Free energy of the spin-½ Heisenberg model on the kagome lattice with two types of bond at T = 3

The infinite kagome lattice has sites A, B and C in each cell (x,y). With a bare letter meaning cell 0, the bonds of type 1 are the translates of A–B, A–B(−1,0), A–C, A–C(0,−1) and B–C; those of type 2 are the translates of B–C(1,−1). Each site has Pauli matrices σ = (X, Y, Z), and H is the sum of −σᵢ·σⱼ over bonds of type 1 and (1/2) σᵢ·σⱼ over bonds of type 2. Bound f = −T ln tr e^(−H/T) per site.

Bounds are rounded outwards (lower ones down, upper ones up). Gaps and their scale Δ come from the printed numbers, and Δ is rounded up.

Cover the lattice with copies of a tile of N sites. The product of their Gibbs states gives Nf ≤ −T ln tr e^(−H_tile/T) + ⟨cut bonds⟩ (Gibbs–Bogoliubov). For a lower bound, put bonds related by H's symmetries in one class, and divide each coupling in the tile by the share of its class that the tiles keep. H is then the mean of that tiling's symmetric images, and as f is concave in H, Nf is at least the scaled tile's free energy.

The tile 1 = A, 2 = B, 3 = C has these levels.
total spin 1/2: 3 (×2)
total spin 3/2: −3
The trace is 4e^(1) + 4e^(−1) ≈ 12.345, and the cut bonds average zero, so f ≤ −2.5132. It lacks a class of bond, and so gives no lower bound.

The tile 1 = A(0,−1), 2 = B(0,−1), 3 = C(0,−1), 4 = A, 5 = B, 6 = C, repeated by (1,0) and (0,2), has these levels.
total spin 0: 1 − 4√2, 5 (×2), 1 + 4√2, 9
total spin 1: the characteristic polynomial has the factor E³ − E² − 33E + 1, and the levels are −5.283, −1, 0.030, 1 (×2), 5, 6.252, 7 (×2)
total spin 2: −2 − √17, −1 (×3), −2 + √17
total spin 3: −7
With them unrounded, the trace is 7e^(7/3) + 5e^(2.04) + 3e^(1.76) + e^(1.55) + 18e^(1/3) + … ≈ 169.77, so f ≤ −2.5672.

These are the bounds from the tiles found to keep the most squared coupling, with times that leave out that search.
N | bonds kept | f ≥ | f ≤ | time
3 | 3 of 6 | – | −2.5132 | 0.01 s
6 | 7 of 12 | – | −2.5672 | <0.01 s
9 | 12 of 18 | −2.9307 | −2.5655 | 0.07 s
12 | 17 of 24 | −2.9140 | −2.6214 | 3 s

Now order the sites by y, then x, then letter. Give each a shield, a few earlier sites, and let h be its bonds to earlier sites. By strong subadditivity, f is at least the mean over sites of ⟨h⟩ − T[S(site and shield) − S(shield)]. Each term alone is at least −T ln λmax(R), where R is e^(−h/T) traced over the site.
A has the earlier neighbours B(−1,0), C(0,−1), and R has eigenvalues 2.000, 2.773 (×3). Its shield then grows by C(1,−1), C(−1,0), C(2,−1), C(−2,0).
B has the earlier neighbours A, C(1,−1), and R has eigenvalues 2.267 (×3), 2.715. Its shield then grows by C(2,−1), C(−1,0), C(3,−1), C(−2,0).
C has the earlier neighbours B, A, and R has eigenvalues 2.000, 2.773 (×3). Its shield then grows by C(−1,0), C(−2,0), C(1,−1), C(2,−1).
So −ln(2.773 × 2.715 × 2.773) gives f ≥ −3.04. The Markov entropy decomposition instead minimizes that mean over density matrices that agree wherever their images under H's symmetries overlap, with shields grown to k sites. Its gap to the best tiling's f ≤ −2.6214 is given relative to Δ = 0.681, the most that the best lower bound lets f lie below −T ln 2.
k | unknown averages | f ≥ | gap/Δ | time
2 | 5 | −2.7823 | 24% | 0.1 s
3 | 22 | −2.7691 | 22% | 0.2 s
4 | 76 | −2.7612 | 21% | 0.4 s
5 | 280 | −2.7604 | 20% | 2 s
6 | 944 | −2.7604 | 20% | 12 s

These are some uncertified averages in the density matrices that attain those bounds, with a dash where none of them holds the sites.
average | k = 2 | k = 3 | k = 6
⟨XX⟩ on A, B | 0.255 | 0.253 | 0.251
⟨XX⟩ on A, B(−1,0) | 0.167 | 0.185 | 0.181
⟨XX⟩ on B, C | 0.254 | 0.254 | 0.244
⟨XX⟩ on B, C(1,−1) | −0.173 | −0.087 | −0.081
⟨ZZ⟩ on A, C(1,−1) | −0.341 | −0.031 | −0.021
⟨ZZ⟩ on B(−1,0), C(1,−1) | – | −0.013 | −0.008
⟨ZZ⟩ on C(0,−1), C(1,−1) | – | −0.022 | 0.018
⟨ZZ⟩ on A, C(2,−1) | – | −0.029 | −0.002
⟨ZZ⟩ on B, C(−1,0) | – | −0.037 | 0.021

For comparison, the high-temperature series −T ln 2 − (21/8)T⁻¹ + (9/8)T⁻² + (363/64)T⁻³ is no bound. It is set beside the bounds on f here.
T | k = 4 ≥ | tiles ≤ | series
12 | −8.528 | −8.481 | −8.525
6 | −4.554 | −4.470 | −4.539
3 | −2.762 | −2.621 | −2.619
3/2 | −2.038 | −1.841 | −0.609
3/4 | −1.745 | −1.519 | 11.425